The one-dimensional soft-Coulomb model of [Li–H]⁺

Three electrons on a continuous line repel by w(r) = 1/√(r² + 1), in atomic units. Fixed nuclei of charges 3 and 1 at x = −3 and 3 attract each with v(x) = −3/√((x + 3)² + 1) − 1/√((x − 3)² + 1). E is the lowest doublet, and E′ the second doublet. Nuclear repulsion is not included.

Bounds, including those on v and orbital energies, are rounded outwards (lower ones down, upper ones up). Gaps come from the printed numbers.

Cutting the line at ±16 with Neumann conditions can only lower E, and v ≥ −0.283 outside. With one, two or three electrons out there, their repulsion dropped and the rest bounded as below, the energy is at least −4.232 − 0.283 = −4.515, −2.503 − 2 × 0.283 = −3.069 or −3 × 0.283 = −0.849. So a lower bound for |x| < 16 holds on the whole line, up to −4.515.

At the nuclei, v(−3) = −3 − 1/√37 = −3.164 and v(3) = −3/√37 − 1 = −1.493. Inside the cuts, orbitals 1 to 6 have energies of at least −2.503, −1.541, −1.212, −1.039, −0.784, −0.603. Dropping w gives E ≥ −2 × 2.503 − 1.541 = −6.547.

A preliminary trial state gives E ≤ −5.06. Bazley's inequality w ≥ P[P(w + c)⁻¹P]⁻¹P − c holds for any projection P and shift c > 0. If P keeps the orbital products with energy under the cutoff −5.06 + 3c, all others stay at or above −5.06, and a finite matrix gives the bound. Projected singly, the pairs in the orbitals (1,1,2), even or odd under exchange, would trade means for harmonic means:
pair | number | ⟨w⟩ | 1/⟨1/(w + 0.05)⟩ − 0.05
(1,1) even | 1 | 0.793 | 0.743
(1,2) odd | 1.5 | 0.612 − 0.089 ≈ 0.523 | 0.473
(1,2) even | 0.5 | 0.612 + 0.089 ≈ 0.701 | 0.620
First order is about −6.547 + 0.793 + 1.5 × 0.523 + 0.5 × 0.701 ≈ −4.619. The cutoff −4.91 keeps 19 doublets and gives −5.098. The best trial state's main configurations in the first eight orbitals have these uncertified weights.
orbitals | energy | in that matrix's lowest state | in the best trial state
(1,1,3) | −2 × 2.503 − 1.212 = −6.218 | 0.8501 | 0.8388
(1,1,4) | −2 × 2.503 − 1.039 = −6.045 | 0.1069 | 0.1077
(1,1,2) | −2 × 2.503 − 1.541 = −6.547 | 0.0293 | 0.0287
(1,1,5) | −2 × 2.503 − 0.784 = −5.790 | 0.0111 | 0.0112
(1,3,4) | −2.503 − 1.212 − 1.039 = −4.754 | left out | 0.0050
(2,2,3) | −2 × 1.541 − 1.212 = −4.294 | left out | 0.0026
(1,1,6) | −2 × 2.503 − 0.603 = −5.609 | 0.0012 | 0.0012
all others | – | 0.0014 | 0.0048

Rayleigh–Ritz with walls at ±16 gives upper bounds, and gaps are relative to w's effect, 1.48.
c | cutoff | Neumann states | lower | upper | gap | time
0.05 | −4.91 | 19 | −5.098 | −5.049 | 3.3% | 50 ms
0.3 | −4.16 | 52 | −5.075 | −5.061 | 0.95% | 70 ms
0.7 | −2.96 | 232 | −5.0683 | −5.0646 | 0.25% | 0.12 s
1 | −2.06 | 567 | −5.0669 | −5.0652 | 0.11% | 0.27 s
So −5.0669 ≤ E ≤ −5.0652. Removing electrons in turn (the least spin is lowest, by Lieb–Mattis) leaves [Li–H]²⁺ in [−4.23116, −4.23114], costing 0.83404 to 0.83576, then [Li–H]³⁺ in [−2.50275, −2.50274], costing 1.72839 to 1.72842.

The same method encloses the other state.
state | bound without w (inside the cuts) | main orbitals and weight | lower | upper | minus E
second doublet | −6.218 | (1,1,2), 64% | −4.7545 | −4.7526 | [0.3107, 0.3143]

Moving the two nuclei gives:
distance | nuclear repulsion | that plus E | E′ − E
5 | 3w(5) = 0.5883 | [−4.5777, −4.5761] | [0.3194, 0.3250]
5.5 | 3w(5.5) = 0.5367 | [−4.5756, −4.5739] | [0.3121, 0.3177]
6 | 3w(6) = 0.493197 | [−4.5738, −4.5720] | [0.3107, 0.3143]
6.5 | 3w(6.5) = 0.4562 | [−4.5722, −4.5705] | [0.3094, 0.3149]
7.5 | 3w(7.5) = 0.3965 | [−4.5703, −4.5685] | [0.3154, 0.3210]